A Landau-level droplet of 16 bosons at L = 21 with Coulomb repulsion: bounds from smaller clusters

16 bosons in the plane are restricted to one Landau level, with orbitals of angular momentum 0, 1, 2, … and total angular momentum L = 21, which leaves 780 states. A pair of relative angular momentum m (even) has the energy V_m = (2m − 1)!!/(2m)!!, which is 1/r in the lowest level, scaled. Bound the least interaction energy E.

Bounds are rounded outwards (lower ones down, upper ones up), the certificate's constant down, and the first term of each S(x) up. Gaps come from the printed numbers.

The energy is Σ V_m n_m, where n_m ≥ 0 is the mean number of pairs with that m, so conditions on the n_m bound it from below. The m of the 120 pairs sum to 16/2 times the part of L that isn't in the centre of mass, so Σ m n_m ≤ 16·21/2 = 168, a mean m ≤ 7/5. The optimum, on the convex hull of V_m, is n₀ = 36 and n₂ = 84, with V₀ = 1 and V₂ = 3/8, so E ≥ 36·1 + 84·(3/8) → 67.50.

The guiding-centre structure factor at wave number √x is a mean square. Averaged over directions, that says S(x) = 8 exp(x/2) + Σ n_m L_m(x) ≥ 0, with Laguerre's L_m. With the first term rounded up, that optimum has S(1.5) ≈ 16.94 + 36·1.000 + 84·(−0.875) ≈ −20.6. Imposing it at 19 points up to x = 5 gives 71.87, at n₀ ≈ 44.35, n₂ ≈ 67.29 and n₄ ≈ 8.35 (rounded afterwards). The rounded certificate is V_m ≥ 0.787 − 0.113 m + 0.213 L_m(1.5) for m = 0, 2, …, 20, so E ≥ 120·0.787 − 0.113·168 − 0.213·16.94 ≥ 71.84. The unrounded certificate, which isn't printed, proves the stronger 71.87.

Clusters give another bound. Let e_k(M) be the least energy of k particles with angular momentum M. Any k of the 16 have the same energy per pair as the whole, and a mean internal M ≤ 21(k − 1)/15, so the lower convex hull of e_k over all M ≤ 21 bounds that energy. Only M near the mean are listed, but the hull also takes in the others, bounded by diagonalization or by the hull for k − 1.
k = 3, mean M ≤ 14/5: for M = 0 to 7, e₃ ≥ 3, 3, 2.0625, 1.5937, 1.5937, 1.5395, 0.9897, 0.9897. The one internal state at M = 0 has 3 V₀. The one internal state at M = 3 has (3 V₀ + 9 V₂)/4. The hull rests on M = 0 and 3, so E ≥ (120/3)·[(1/15)·3 + (14/15)·1.5937] ≥ 67.49.
k = 4, mean M ≤ 21/5: for M = 0 to 9, e₄ ≥ 6, 5.9999, 4.7499, 4.1249, 3.4999, 3.4999, 2.9901, 2.8753, 2.4446, 2.4446. The hull rests on M = 4 and 8, so E ≥ (120/6)·[(19/20)·3.4999 + (1/20)·2.4446] ≥ 68.94.
k = 5, mean M ≤ 28/5: for M = 1 to 10, e₅ ≥ 9.9999, 8.4374, 7.6562, 6.8749, 6.0937, 6.0172, 5.738, 5.028, 4.8664, 4.5121. The hull rests on M = 5 and 8, so E ≥ (120/10)·[(4/5)·6.0937 + (1/5)·5.028] ≥ 70.56.
k = 6, mean M ≤ 7: for M = 2 to 12, e₆ ≥ 13.1249, 12.1874, 11.2499, 10.3124, 9.3749, 9.3749, 8.6885, 8.2104, 7.7166, 7.596, 7.0676. The hull rests on M = 6 and 10, so E ≥ (120/15)·[(3/4)·9.3749 + (1/4)·7.7166] ≥ 71.68.
k = 7, mean M ≤ 42/5: for M = 4 to 13, e₇ ≥ 16.6249, 15.5312, 14.4374, 13.3437, 13.3437, 12.7041, 11.9225, 11.4976, 10.9796, 10.8929. The hull rests on M = 7 and 10, so E ≥ (120/21)·[(8/15)·13.3437 + (7/15)·11.9225] ≥ 72.45.
k = 8, mean M ≤ 49/5: for M = 5 to 14, e₈ ≥ 21.7499, 20.4999, 19.2499, 17.9999, 17.9999, 17.2333, 16.4379, 15.8266, 15.4703, 14.7701. The hull rests on M = 8 and 12, so E ≥ (120/28)·[(11/20)·17.9999 + (9/20)·15.8266] ≥ 72.95.

From above, the best single configuration, in the orbitals 1¹⁵ 6¹ (exponents are occupations), has n₀, n₂, …, n₁₄ ≈ 54.14, 58.83, 1.17, 5.86, 0, 0, 0, 0 and, from all its unrounded n_m, E ≤ 77.85. Diagonalization gives 49.68, 61.60, 4.02, 4.44, 0.26, 0.001, 4×10⁻⁶, 6×10⁻⁹ and E ≤ 74.94.
bound | largest matrix | E ≥ | gap/74.94 | time
pairs | 1 | 67.50 | 9.9% | –
pairs and S(x) | 1 | 71.87 | 4.1% | 2 ms
k = 3 | 8 | 67.49 | 9.9% | 7 ms
k = 4 | 23 | 68.94 | 8.0% | 9 ms
k = 5 | 30 | 70.56 | 5.8% | 9 ms
k = 6 | 136 | 71.68 | 4.4% | 20 ms
k = 7 | 436 | 72.45 | 3.3% | 90 ms
k = 8 | 116 | 72.95 | 2.7% | 20 ms

For L = 18 to 23, the best of these methods, rerun at each L, put E in [76.21, 78.91], [75.12, 77.04], [74.03, 75.81], [72.95, 74.94], [71.86, 73.91], [70.77, 72.75].